An electron in a hard sphere with a cubic field and a magnetic field

In atomic units and without spin, H = ½(p + A)² − 40(x⁴ + y⁴ + z⁴ − 3x²y² − 3y²z² − 3z²x²), with A = 2(−y, x, 0), in the continuum ball r < 1, with ψ = 0 at its wall. Enclose E, the lowest level with L_z ≡ 0 mod 4 and even parity in z. Levels are counted within that sector.

Bounds are rounded outwards (lower ones and floors down, upper ones up). Gaps come from the printed numbers.

Split off U = −40(x⁴ + y⁴ + z⁴ − 3x²y² − 3y²z² − 3z²x²) + 2(x² + y²), which is at least −40 in the ball. The rest, including 2L_z, separates, and local energies bound its first levels:
level | orbital (m) | at least | with U = −40
1 | 1s | 4.93 | −35.07
2 | 3d (0) | 16.60 | −23.40
3 | 2s | 19.73 | −20.27
4 | 5g (−4) | 25.47 | −14.53
5 | 5g (0) | 33.47 | −6.53
6 | 4d (0) | 41.35 | 1.35
7 | 5g (4) | 41.47 | 1.47
8 | 3s | 44.41 | 4.41
9 | 7i (−4) | 47.25 | 7.25
10 | 7i (0) | 55.25 | 15.25
11 | 6g (−4) | 60.50 | 20.50
12 | 7i (4) | 63.25 | 23.25

Try f = (1 − r)Y(0, 0), where Y(ℓ, m) are normalized spherical harmonics with Condon–Shortley signs.
  (x⁴ + y⁴ + z⁴ − 3x²y² − 3y²z² − 3z²x²)Y(0, 0) = r⁴[(√70/42)Y(4, 4) + (1/3)Y(4, 0) + (√70/42)Y(4, −4)], and ⟨r⁴⟩ = 5/42.
  (x² + y²)Y(0, 0) = r²[(2/3)Y(0, 0) − (2√5/15)Y(2, 0)], and ⟨r²⟩ = 2/7.
With ⟨½p²⟩ = 5, E ≤ 5 + 8/21 ≤ 5.39, and the variance is 15.96. Temple's bound E ≥ ⟨H⟩ − variance/(ρ − ⟨H⟩) needs a floor ρ under level 2 but above ⟨H⟩, and −23.40 is too low.

To raise it, replace U by sU − 40(1 − s), so that every level rises with s. A floor ρ for one level then stays valid at larger s. There, each negative root of (H − ρ)v = μ(H − ρ)²v in a basis gives a floor ρ + 1/μ for one of the levels below (Lehmann). With 144 polynomials, and each s chosen beforehand from their Ritz values:
s | floor used | new floors, from level 1 | seconds, given the matrices
0.05 | 23.25 for level 12 | −33.05, −21.51, −18.25, −12.56, −4.60, 3.23, 3.46, 6.43, 9.42, 17.18, 22.47 | 0.007
0.15 | 22.47 for level 11 | −29.02, −17.74, −14.24, −8.62, −0.76, 6.95, 7.46, 10.49, 13.74, 21.01 | 0.006
0.3 | 21.01 for level 10 | −22.99, −12.14, −8.28, −2.70, 4.98, 12.48, 13.45, 16.58, 20.19 | 0.006
0.35 | 20.19 for level 9 | −20.98, −10.29, −6.32, −0.73, 6.89, 14.32, 15.44, 18.62 | 0.005
0.4 | 18.62 for level 8 | −18.98, −8.44, −4.36, 1.24, 8.79, 16.15, 17.43 | 0.005
0.55 | 16.15 for level 6 | −12.97, −2.93, 1.45, 7.15, 14.49 | 0.005
0.7 | 14.49 for level 5 | −6.99, 2.52, 7.17, 13.07 | 0.005
0.85 | 13.07 for level 4 | −1.03, 7.90, 12.79 | 0.006
0.95 | 12.79 for level 3 | 2.94, 11.46 | 0.007
With ρ = 11.46 as the floor for level 2, the single function f gives E ≥ 5.381 − 15.96/6.079 ≥ 2.7. Four orthogonal functions, each normalized, do better:
function | row of H | row of H² | coefficient
(1 − r)Y(0, 0) | 5.38, −1.49, −2.49, −1.49 | 44.91, −78.75, −109.16, −54.91 | 30
r⁴(1 − r)Y(4, 4) | −1.49, 46.03, −1.27, 0 | −78.75, 3019.98, −106.39, 24.77 | 1
r⁴(1 − r)Y(4, 0) | −2.49, −1.27, 36.90, −1.27 | −109.16, −106.39, 2288.88, −86.14 | 1
r⁴(1 − r)Y(4, −4) | −1.49, 0, −1.27, 30.03 | −54.91, 24.77, −86.14, 1803.18 | 1
That mixture has ⟨H⟩ ≈ 4621.68/903 ≈ 5.12, ⟨H²⟩ ≈ 32626.32/903 ≈ 36.13 and variance 9.92, so 3.5 ≤ E ≤ 5.2.

Lehmann's lower bound is Temple's for the best mixture. Here it and Ritz's upper bound use polynomials in r, x, y and z that vanish at the wall, and Δ ≈ 8.32 is the distance to level 2.
degree | functions | Lehmann from 11.46 | Ritz | gap/Δ | seconds, given the matrices
1 | 1 | 2.7 | 5.4 | 0.32 | 0.004
2 | 2 | 2.9 | 5.4 | 0.30 | 0.004
3 | 4 | 3.8 | 5.4 | 0.19 | 0.004
4 | 6 | 3.9 | 5.4 | 0.18 | 0.005
5 | 11 | 4.35 | 4.98 | 0.076 | 0.003
7 | 24 | 4.849 | 4.923 | 0.0089 | 0.003
9 | 45 | 4.883 | 4.918 | 0.0042 | 0.004
11 | 76 | 4.9150 | 4.9163 | 1.6e-4 | 0.006
14 | 144 | 4.916170 | 4.916193 | 2.8e-6 | 0.01
The first floor, −23.40, is below E itself.

The best function has ⟨x⁴ + y⁴ + z⁴ − 3x²y² − 3y²z² − 3z²x²⟩ ≈ 0.0224 (f has 0) and ⟨x² + y²⟩ ≈ 0.192 (f has 0.190), and its largest weights are 0.9822 on Y(0, 0), 0.0094 on Y(4, 0), 0.0058 on Y(4, −4), 0.0017 on Y(4, 4) and 6.2e-4 on Y(2, 0) (uncertified).

Scaling the applied fields:
factor | steps in s | level 2's floor before | after | lower | upper
0.1 | 1 | 12.60 | 15.41 | 4.9353 | 4.9354
0.3 | 2 | 4.60 | 15.78 | 4.9385 | 4.9386
0.7 | 7 | −11.40 | 14.45 | 4.9413 | 4.9414
1 | 9 | −23.40 | 11.46 | 4.9161 | 4.9162
At factor 1.3 no bound was found.